Delsarte–Yudin bounds for 52 axes on ℝP² with the frame potential (1 − r²)¹⁵

N = 52 undirected axes in ℝ³ act as classical particles. Two at an angle θ have the distance r = sin θ. The energy E sums (1 − r²)¹⁵ over all 1326 pairs, and E₀ is its minimum.

Bounds are rounded outwards (lower ones down, upper ones up). Gaps come from the printed bounds, and shares of the gap are rounded so that they add up.

With t = cos²θ, a pair has f(t) = t¹⁵. The zonal polynomials of ℝP² are P₁ = (3t − 1)/2, P₂ = (35t² − 30t + 3)/8, P₃ = (231t³ − 315t² + 105t − 5)/16, P₄ = (6435t⁴ − 12012t³ + 6930t² − 1260t + 35)/128, P₅ = (46189t⁵ − 109395t⁴ + 90090t³ − 30030t² + 3465t − 63)/256, … By the addition theorem, each structure factor S_k = 1 + (1/26) Σ_pairs P_k(t) is a sum of squares. For h = Σ c_k P_k,
E = 1352 c₀ − 26 h(1) + Σ_pairs (f − h) + 26 Σ_(k≥1) c_k S_k,
so E₀ ≥ 1352 c₀ − 26 h(1) if h ≤ f and c₁, c₂, … ≥ 0.

Where should h touch f? The uniform moments are ⟨t^j⟩ = 1/3, 1/5, 1/7, 1/9, 1/11, 1/13, 1/15, 1/17, 1/19, … If S₁ to S_m vanished, a particle's 51 partners would have Σ t^j = 52⟨t^j⟩ − 1 = 49/3, 47/5, 45/7, 43/9, 41/11, 3, 37/15, 35/17, 33/19, … up to j = m. Rule m, the Gauss or Radau quadrature for these sums, puts w partners at each root t of a polynomial. As f's derivatives are nonnegative, its Hermite interpolant there is an h ≤ f. Each has c_k ≥ 0, and proves E₀ ≥ 26 Σ w f. The last column is the rule's own 1 + Σ w P_(m+1)(t), which no real configuration can make negative. All entries are calculated from the unrounded t and w.
m | polynomial | t (w) | f(t) | lower bound | S_(m+1)
1 | 153t − 49 | 0.320 (51) | 3.824×10⁻⁸ | 5×10⁻⁵ | −18
2 | t(245t − 141) | 0 (22.62), 0.576 (28.38) | 0, 0.0002516 | 0.1 | −15
3 | 805t² − 660t + 63 | 0.110 (33.13), 0.710 (17.87) | 4.3×10⁻¹⁵, 0.005822 | 2.7 | −12
4 | t(1323t² − 1400t + 285) | 0 (14.4), 0.275 (24.26), 0.783 (12.33) | 0, 3.907×10⁻⁹, 0.02555 | 8.19 | −10
5 | 8547t³ − 11025t² + 3465t − 155 | 0.053 (23.58), 0.411 (18.25), 0.825 (9.17) | 8.3×10⁻²⁰, 1.620×10⁻⁶, 0.05619 | 13.40 | −8.2
6 | t(13299t³ − 20097t² + 8505t − 875) | 0 (10.43), 0.152 (19.09), 0.510 (14.15), 0.850 (7.32) | 0, 5.319×10⁻¹³, 4.066×10⁻⁵, 0.08667 | 16.50 | −6.1
7 | 19305t⁴ − 33033t³ + 17325t² − 2835t + 70 | 0.030 (17.77), 0.246 (15.51), 0.573 (11.41), 0.862 (6.32) | 1.3×10⁻²³, 7.329×10⁻¹⁰, 0.0002378, 0.1076 | 17.756 | −3.2
8 | t(24310t⁴ − 45045t³ + 27027t² − 5775t + 315) | 0 (7.51), 0.082 (14.54), 0.305 (12.93), 0.601 (10.03), 0.866 (5.98) | 0, 4.9×10⁻¹⁷, 1.825×10⁻⁸, 0.0004771, 0.1151 | 18.022 | 2.0
At m = 9, the rule has a root outside (0, 1). Rule 8 has S₁₀ = 10, S₁₁ = −5.3, S₁₂ = 0.61, S₁₃ = 0.24, S₁₄ = 0.58.

For an explicit h of degree 4, round the nodes to 0, 0.3, 0.3, 0.8, 0.8 (doubled where h is tangent). Calculated unrounded and shown to 4 decimals (or to one digit where that would give 0), f's divided differences are
order 0: 0, 1×10⁻⁸, 1×10⁻⁸, 0.0352, 0.0352
order 1: 5×10⁻⁸, 7×10⁻⁷, 0.0704, 0.6597
order 2: 2×10⁻⁶, 0.1407, 1.1787
order 3: 0.1759, 2.0759
order 4: 2.375
h = (5×10⁻⁸)t + (2×10⁻⁶)t(t − 0.3) + 0.1759t(t − 0.3)² + 2.375t(t − 0.3)²(t − 0.8)
= −0.1552t + 1.2482t² − 3.149t³ + 2.375t⁴
= 0.0119 + 0.0698 P₁ + 0.101 P₂ + 0.089 P₃ + 0.0472 P₄.
Here f − h = t(t − 0.3)²(t − 0.8)² f⁽⁵⁾(ξ)/120 ≥ 0, h(1) = 0.3189 and E₀ ≥ 7.

Rule 8 violates S₁₁ ≥ 0. Linear programs go further, with h ≤ f proved in interval arithmetic.
degree | k > 8 held at S_k ≈ 0 | nearest shells t (w) with w ≥ 0.01, uncertified | lower bound | next S_k ≤ −0.002 (k ≤ 26) | seconds
11 | 11 | 0.319 (12.02), 0.604 (9.79), 0.866 (5.95) | 18.038 | S₁₂ = −5.1 | 0.09
12 | 11, 12 | 0.358 (8.81), 0.611 (9.28), 0.867 (5.9) | 18.057 | S₁₃ = −4.6 | 0.08
13 | 11, 12, 13 | 0.441 (5.12), 0.622 (8.21), 0.867 (5.84) | 18.0745 | S₁₄ = −3.8 | 0.1
14 | 11, 12, 13, 14 | 0.511 (5.25), 0.639 (6.36), 0.868 (5.78) | 18.0859 | S₁₅ = −2.4 | 0.08
26 | 11, 12, 13, 14, 15, 18, 21, 22, 23, 24 | 0.547 (6.25), 0.656 (4.62), 0.868 (5.74) | 18.0910 | – | 0.2

The best of 1000 numerical descents has, numerically, the point group Oh and 5 kinds of site (12 + 12 + 12 + 12 + 4), with t from 0 to 0.885. Its verified energy gives 18.0910 ≤ E₀ ≤ 18.1677. Relative to the upper bound, the gap is 100% at degree 1, 99% at 2, 85% at 3, 55% at 4, 26% at 5, 9.2% at 6, 2.3% at 7, 0.80% at 8, 0.71% at 11, 0.61% at 12, 0.51% at 13, 0.45% at 14 and 0.42% at 26.

Of the remaining gap of 0.0767, Σ (f − h) supplies 39.6% (all shares are uncertified, and from unrounded values). Here the trial's pairs are assigned to the relaxed optimum's nearest shell in t, for the first 7 of 10:
r | partners, relaxed | partners, trial | share of gap
0.363 | 5.74 | 6 | 36.4%
0.587 | 4.62 | 3.92 | 2.2%
0.673 | 6.25 | 7.38 | 0.9%
0.819 | 7.97 | 6.69 | 0.1%
0.889 | 6.26 | 6.46 | under 0.1%
0.926 | 1.44 | 2.77 | under 0.1%
0.962 | 8.30 | 4.62 | under 0.1%
The S_k supply 60.4%, with 9.6% from those that the next table leaves out. Forbidding P_k at degree 26 adds the last column to the relative gap. A 0 means zero within the solvers' tolerance.
k | c_k | relaxed S_k | trial S_k | share of gap | loss
1 | 0.138 | 0 | 0 | 0% | 100%
2 | 0.197 | 0 | 0.00064 | 4.3% | 99%
6 | 0.0483 | 0 | 0.0050 | 8.2% | 21%
7 | 0.0181 | 0 | 0.0067 | 4.1% | 7.4%
8 | 0.00408 | 0 | 0.11 | 15.1% | 1.5%
9 | 0 | 3.9 | 4.6 | 0% | 0
10 | 0 | 4.2 | 2.7 | 0% | 0
11 | 0.000724 | 0 | 0.35 | 8.6% | 0.24%
12 | 0.000983 | 0 | 0.31 | 10.5% | 0.17%

No slack term can exceed the gap, so a ground state has every r ≥ 0.12 (by interval bounds on the last f − h; the trial's least is 0.339) and S₁ ≤ 0.0767/(26c₁) ≤ 0.022.